Seven s and d bosons between the U(5), O(6) and SU(3) limits: the lowest L = 4 level

In the interacting boson model of a nucleus, seven bosons occupy one s and five d states. With n_d the number of d bosons, d̃_m = (−1)^m d_(−m) and T_k = [d† × d̃] coupled to rank k,
H = 55 n_d − Q·Q, Q = d†s + s†d̃ − 0.2 (√7/2) T₂,
in units of the quadrupole strength. Bound E, the lowest energy with angular momentum L = 4.

After allowing for any numerical error, bounds are rounded outwards (lower ones down, upper ones up), and gaps come from the printed numbers. In the pair matrices, diagonal elements are rounded down, and the others away from zero.

Q = 0.8 Q′ + 0.2 Q″ mixes generators of O(6) and SU(3), so Q·Q = 0.8 Q′·Q′ + 0.2 Q″·Q″ − 0.28 T₂·T₂. In the labels σ of O(6) and τ of O(5), Q′·Q′ = σ(σ + 4) − τ(τ + 3), while Q″·Q″ = C/2 − 3L(L + 1)/8 with the SU(3) Casimir C = λ² + μ² + λμ + 3λ + 3μ, and T₂·T₂ = [4n_d(n_d + 5) − 4τ(τ + 3) + L(L + 1)]/14. So at L = 4, H = f − 0.8 σ(σ + 4) − 0.1 C, with f = 55.4 n_d + 0.08 n_d² + 0.72 τ(τ + 3) + 1.9, and E is at least the sum of the parts' minima. This L allows τ = 2, 3, 4, 5, 6, … with n_d = τ, τ + 2, …, and f is least at n_d = 2, τ = 2. With σ ≤ 7 and C ≤ 14·17 (at λ = 14, μ = 0), E ≥ 120.22 − 61.6 − 23.8 ≥ 34.82. The first two parts both conserve τ, and together are tridiagonal in n_d, since σ(σ + 4) = 7·11 − P†P with P = d̃·d̃ − s². At τ = 2 the diagonal is (74.62, 189.58, 317.98) and the off-diagonal −0.8·(√360, √264), with no eigenvalue below 72.63. Next, τ = 3 has none below 128.40, τ = 4 none below 187.36 and τ = 5 none below 249.41, nor do the remaining τ. So E ≥ 72.63 − 23.8 ≥ 48.83.

H is also a sum over 21 pairs, once one-body terms are shared among 6 partners. On the pair states (s², d²) of spin 0, (sd, d²) of spin 2 and d² of spin 4, the pair Hamiltonian, rounded so that its lowest eigenvalues can only fall, is [−1.6667, −4.4722; −4.4722, 17.8366], [6.155, 0.7484; 0.7484, 18.0066] and 17.9366, with lowest eigenvalues ≥ −2.6433, 6.1079 and 17.9366. So E ≥ 21·(−2.6433) ≥ −55.51. Fixing ⟨L·L⟩ = 20 gives −5.27.

Squares of one-body operators can't be negative, so they can be subtracted from H first, as can any multiple of L·L − 20, which vanishes in this sector. The best choice, rounded, is O₁†·O₁ + 1.87 (L·L − 20), with O₁ = −0.3 d†s + 1.9 s†d̃. The pair matrices become [−0.0358, −1.9231; −1.9231, 37.1142], [1.6892, 0.7484; 0.7484, 26.0642] and −0.1858, with lowest eigenvalues ≥ −0.1351, 1.6662 and −0.1858. So E ≥ 21·(−0.1858) ≥ −3.91. Unrounded, the bound is −2.92. Reoptimized, it falls to −5.27 without the squares of rank 2, while any other one kind can be left out to these digits.

The lowest L = 4 states of the three symmetry limits, and diagonalization (48 states), give upper bounds. The relaxations' moments are uncertified.
source | bound on E | ⟨n_d⟩ | ⟨n_d²⟩ | ⟨Q·Q⟩
U(5) vibrator | ≤ 62.83 | 2.00 | 4.00 | 47.18
O(6) γ-soft rotor | ≤ 111.29 | 3.25 | 12.04 | 67.47
SU(3) rotor | ≤ 186.66 | 4.56 | 22.35 | 64.37
diagonalization | ≤ 59.50 | 2.06 | 4.34 | 53.66
with squares (40 ms) | ≥ −2.92 | 0.71 | 4.94 | 41.74
pairs and L·L (20 ms) | ≥ −5.27 | 0.82 | 5.74 | 50.39
So 48.83 ≤ E ≤ 59.50, with the lower bound from the tridiagonal matrices. Relative to the quadrupole energy 53.66, the gaps are 46% for the separate Casimirs, 20% for the tridiagonal bound, 121% for pairs with ⟨L·L⟩ fixed and 116% with squares. Those last two fix only the mean of L·L, and mixing 2/21 of the true L = 14 level into the L = 0 one meets that at the energy (2/21)·376.67 + (19/21)·(−39.23) ≈ 0.38, which no positivity condition could exclude.

Two lower bounds and the upper bound, for even L up to 8:
L | tridiagonal | with squares | E ≤
0 | −54.43 | −39.26 | −39.23
2 | −4.93 | −28.43 | 7.94
4 | 48.83 | −2.92 | 59.50
6 | 106.69 | 39.37 | 115.24
8 | 168.50 | 99.26 | 174.97
E(2) − E(0) lies between 34.30 and 47.20, and the ratio [E(4) − E(0)]/[E(2) − E(0)] between 1.86 and 2.88, which excludes a rigid rotor's 10/3.